CH₃ torsion in methyl hypobromite: the A–E splitting

The CH₃ group of methyl hypobromite (SMILES COBr) turns about its C–O bond. In cm⁻¹, on 2π-periodic functions,

H = −6.09 d²/dφ² + V, V = 1067(1 − cos 3φ)/2 + 9(1 − cos 6φ)/2.

V was fitted to MP2/def2-TZVPP energies along a relaxed scan, and F = 6.09 comes from the reduced moment of inertia; the rounded numbers define H.

H mixes the waves exp(imφ) only within a class of m modulo 3. Let E_A and E_E be the lowest levels for m ≡ 0 and m ≡ 1, and bound δ = E_E − E_A. All claims are about this model, not about experiment.

Bounds, including derived ones, are rounded outwards (lower ones down, upper ones up). Widths, ratios and the difference of two Ritz values come from the printed numbers.

With c = cos 3φ, V = 542.5 − 533.5c − 9c² ≥ 0. The positive function exp(bc) has local energy Hψ/ψ = V + 54.81(bc − b²(1 − c²)). At b = 2.1 that is 300.7879 − 418.399c + 232.7121c², least at c = 0.899, so by Barta's inequality both levels are at least 112.72.

In plane waves the diagonal is 6.09m² + 538, and m is coupled to m ± 3 by −266.75 and to m ± 6 by −2.25. For E_E keep the 5 waves m = −5, −2, 1, 4, 7, whose diagonal entries are 690.25, 562.36, 544.09, 635.44, 836.41. The lowest eigenvector of this block is about (0.270, 0.561, 0.637, 0.424, 0.162), and gives E_E ≤ 129.9.

Since V ≥ 0 and E_E ≤ 129.9, on the omitted waves H − E_E is at least the diagonal matrix 6.09m² − 129.9, which is 259.86 at m = −8, 479.1 at m = 10, 606.99 at m = −11 and 899.31 at m = 13, and larger beyond. Eliminating them (a Schur complement) therefore takes at most Σₘ H_am H_mb/(6.09m² − 129.9) from the block, as a matrix in a and b. The corners lose 266.75²/259.86 + 2.25²/606.99 = 273.83 at m = −5 and 266.75²/479.1 + 2.25²/899.31 = 148.52 at m = 7; the off-diagonal entries beside them lose 2.31 and 1.25, and the diagonal loses 0.0195 at m = −2 and 0.0106 at m = 4. With 88.3 subtracted from its diagonal, the lowered block has the positive pivots 328.1, 253.4, 171.1, 123.7, 3.6. So E_E ≥ 88.3.

Keeping more waves of least |m| in each class gives (fewer than 3 do not bound δ, and are left out):

waves | E_A | E_E | δ | width/final δ | time
3 | [−1638, 187] | ≤ 190.7 | no bound | – | 6 ms
5 | [103.1, 128.0] | [88.3, 129.9] | [−40, 27] | 1400000 | 20 ms
7 | [118.6, 119.8] | [118.2, 120.1] | [−1.6, 1.5] | 66000 | 30 ms
9 | [119.079, 119.113] | [119.069, 119.131] | [−0.044, 0.052] | 2000 | 50 ms
11 | [119.08924, 119.08982] | [119.0891, 119.0904] | [−0.0008, 0.0012] | 43 | 70 ms
13 | [119.0893694, 119.0893756] | [119.089414, 119.089430] | [3.8×10⁻⁵, 6.1×10⁻⁵] | 0.49 | 90 ms
15 | [119.089370469, 119.089370511] | [119.08941734, 119.08941747] | [4.682×10⁻⁵, 4.701×10⁻⁵] | 0.0041 | 100 ms
17 | [119.08937047461, 119.08937047481] | [119.08941736174, 119.08941736235] | [4.688693×10⁻⁵, 4.688774×10⁻⁵] | 1.7×10⁻⁵ | 200 ms

With 3 waves the omitted floor, 152.25 at |m| = 5, is not above the rounded upper bound 190.7, so E_E has no Schur bound. Barta's bound misses E_A by 6.4, or 140000 times δ, and the Schur bound overtakes it with 7 waves. The two levels' brackets separate with 13 waves. The difference of two Ritz values is no bound: with 11 waves it is 0.00058. For methyl hypobromite the splitting is 1.4056 to 1.4057 MHz, 7.70×10⁻⁶ of the free rotor's value 6.09 cm⁻¹.

Changing one thing at a time:

change | waves | E_A | δ | lower end/4.688693×10⁻⁵
CD₃ (F = 3.43) | 21 | [90.108, 90.109] | [1.128×10⁻⁷, 1.129×10⁻⁷] | 0.00241
CT₃ (F = 2.52) | 25 | [77.503, 77.504] | [2.042×10⁻⁹, 2.043×10⁻⁹] | 4.36×10⁻⁵
cos 6φ term dropped | 17 | [117.38, 117.39] | [4.99293×10⁻⁵, 4.99298×10⁻⁵] | 1.06
coefficient 1067 lowered to 910 | 17 | [109.94, 109.95] | [0.0001593, 0.0001594] | 3.40
coefficient 1067 raised to 1200 | 19 | [126.33, 126.34] | [1.769×10⁻⁵, 1.770×10⁻⁵] | 0.377

Without the term in cos 6φ H is Mathieu's operator with q = 1067/54.81 ≈ 19.4673. The deep-well formula 328.86·√(2/π)·q^(3/4)·exp(−4√q) gives 5.263×10⁻⁵, which is 1.05 times the certified 4.99293×10⁻⁵.

Gaps and ratios use the printed bounds unless stated. Intermediate decimals and uncertified values are each rounded from full precision. The final splitting is the row with 17 waves.